How low can the lattice energy of rigid-ion La₂Zr₂O₇ be, over all crystal structures?

Ions are modelled as classical hard spheres with central point charges: La³⁺ of radius 1.15 Å, Zr⁴⁺ of radius 0.75 Å and O²⁻ of radius 1.4 Å. Two ions that don't overlap have the energy Z_i Z_j/r, with r in Å, so the unit is e²/(4πε₀ Å), about 14.4 eV. The radii only define a model, which needn't reproduce a real compound. Bound E₀, the infimum of the Ewald energy per formula unit over all periodic arrangements with the composition La₂Zr₂O₇, at any density and with any cell.

Bounds are rounded outwards (lower ones down, upper ones up), and the separate crystals' energies up. Gaps come from the printed bounds, as does the final percentage saved, which is rounded up.

Onsager spreads each charge over its ion's surface. By Newton's theorem no pair energy changes, and the total with the self-energies Z²/(2R) is a nonnegative field energy. So E₀ ≥ −(18/1.15 + 32/0.75 + 28/1.4)/2 ≈ −(15.6522 + 42.6667 + 20)/2 ≥ −39.2. Shells of like sign may overlap, since that only lowers their repulsion. So the cations' shells can grow by δ if the anions' shrink by δ. The best δ solves 18/(1.15 + δ)² + 32/(0.75 + δ)² = 28/(1.4 − δ)², and δ = 0.43 gives E₀ ≥ −(18/1.58 + 32/1.18 + 28/0.97)/2 ≈ −(11.3924 + 27.1186 + 28.866)/2 ≥ −33.69.

The contact distances are La–La 2.3, La–Zr 1.9, La–O 2.55, Zr–Zr 1.5, Zr–O 2.15, O–O 2.8, and the radius ratios are 0.82 and 0.54. Each structure type (or its antitype) below has its free parameters tuned within a range and is shrunk until ions touch. Only the nearest shells are listed.
type | O around La | O around Zr | touching, to 0.5% | volume (Å³) | E, at most
pyrochlore | 2 at 2.55, 6 at 3.08 | 6 at 2.19, 6 at 4.17 | La–O | 204 | −26.70
The first is Fd-3m (origin choice 1) with a = 11.78, La at (5/8, 5/8, 5/8), Zr at (1/8, 1/8, 1/8), O at (0.182, 0, 0) and (1/2, 1/2, 1/2). Separate crystals, La₂O₃ (corundum type, −9.814) + 2 ZrO₂ (rutile type, −8.927 each), give −27.66, which is lower.
The pyrochlore type lies 6.99 above the better smearing bound. No shells overlap in it, so all of that is field energy.

More generally, replace each pair energy by a smooth h_ij(r) that is no larger beyond contact. If the matrix of Fourier transforms ĥ_ij(k) is positive semidefinite, the sum of h over all pairs and self-pairs is a sum of squares over k, so E₀ ≥ −[2h_LaLa(0) + 2h_ZrZr(0) + 7h_OO(0)]/2. A semidefinite program takes h_ij as a Gaussian-smoothed pair energy plus a polynomial in r² times a Gaussian, and interval arithmetic verifies it. Its dual is the relaxed optimum, a set of neighbour shells (uncertified, and counted only above 0.02 neighbours) that no crystal need have. Gaps are relative to the best lattice energy found.
method | O touching La | O touching Zr | h_LaLa(0), h_ZrZr(0), h_OO(0) | lower bound | gap | seconds (per Gaussian width)
ionic radii | – | – | 7.826, 21.333, 2.857 | −39.2 | 42% | –
shifted radii | – | – | 5.696, 13.559, 4.124 | −33.69 | 22% | –
degree 3 | 7.81 | 10.5 | 4.816, 10.747, 4.242 | −30.41 | 9.9% | 1.7
degree 7 | 6.29 | 9.88 | 4.624, 10.421, 4.163 | −29.62 | 7.1% | 2.8
degree 15 | 6.47 | 9.62 | 4.634, 10.435, 4.135 | −29.55 | 6.8% | 5.0
degree 23 | 6.47 | 9.62 | 4.630, 10.424, 4.139 | −29.55 | 6.8% | 6.3
So −29.55 ≤ E₀ ≤ −27.66.

nearest shells | relaxed optimum | pyrochlore type
La around La | 0.11 at 4.12, 13.8 at 6.27 | 6 at 4.16, 12 at 7.21
Zr around La | 7.85 at 3.71, 5.49 at 5.85 | 6 at 4.16, 6 at 5.89
O around La | 6.47 at 2.55, 7.38 at 4.15 | 2 at 2.55, 6 at 3.08
Zr around Zr | 8.72 at 3.30, 17.5 at 5.42 | 6 at 4.16, 12 at 7.21
O around Zr | 9.62 at 2.15, 11.8 at 3.70 | 6 at 2.19, 6 at 4.17
O around O | 11.1 at 2.80, 14 at 4.29 | 3.43 at 3.03, 3.43 at 3.15
Without the hard cores between like charges, the bound falls to −30.14, and the optimum has O–O pairs at 2.55.

So forming La₂Zr₂O₇ from the separate crystals above can save at most 6.9% of their lattice energy.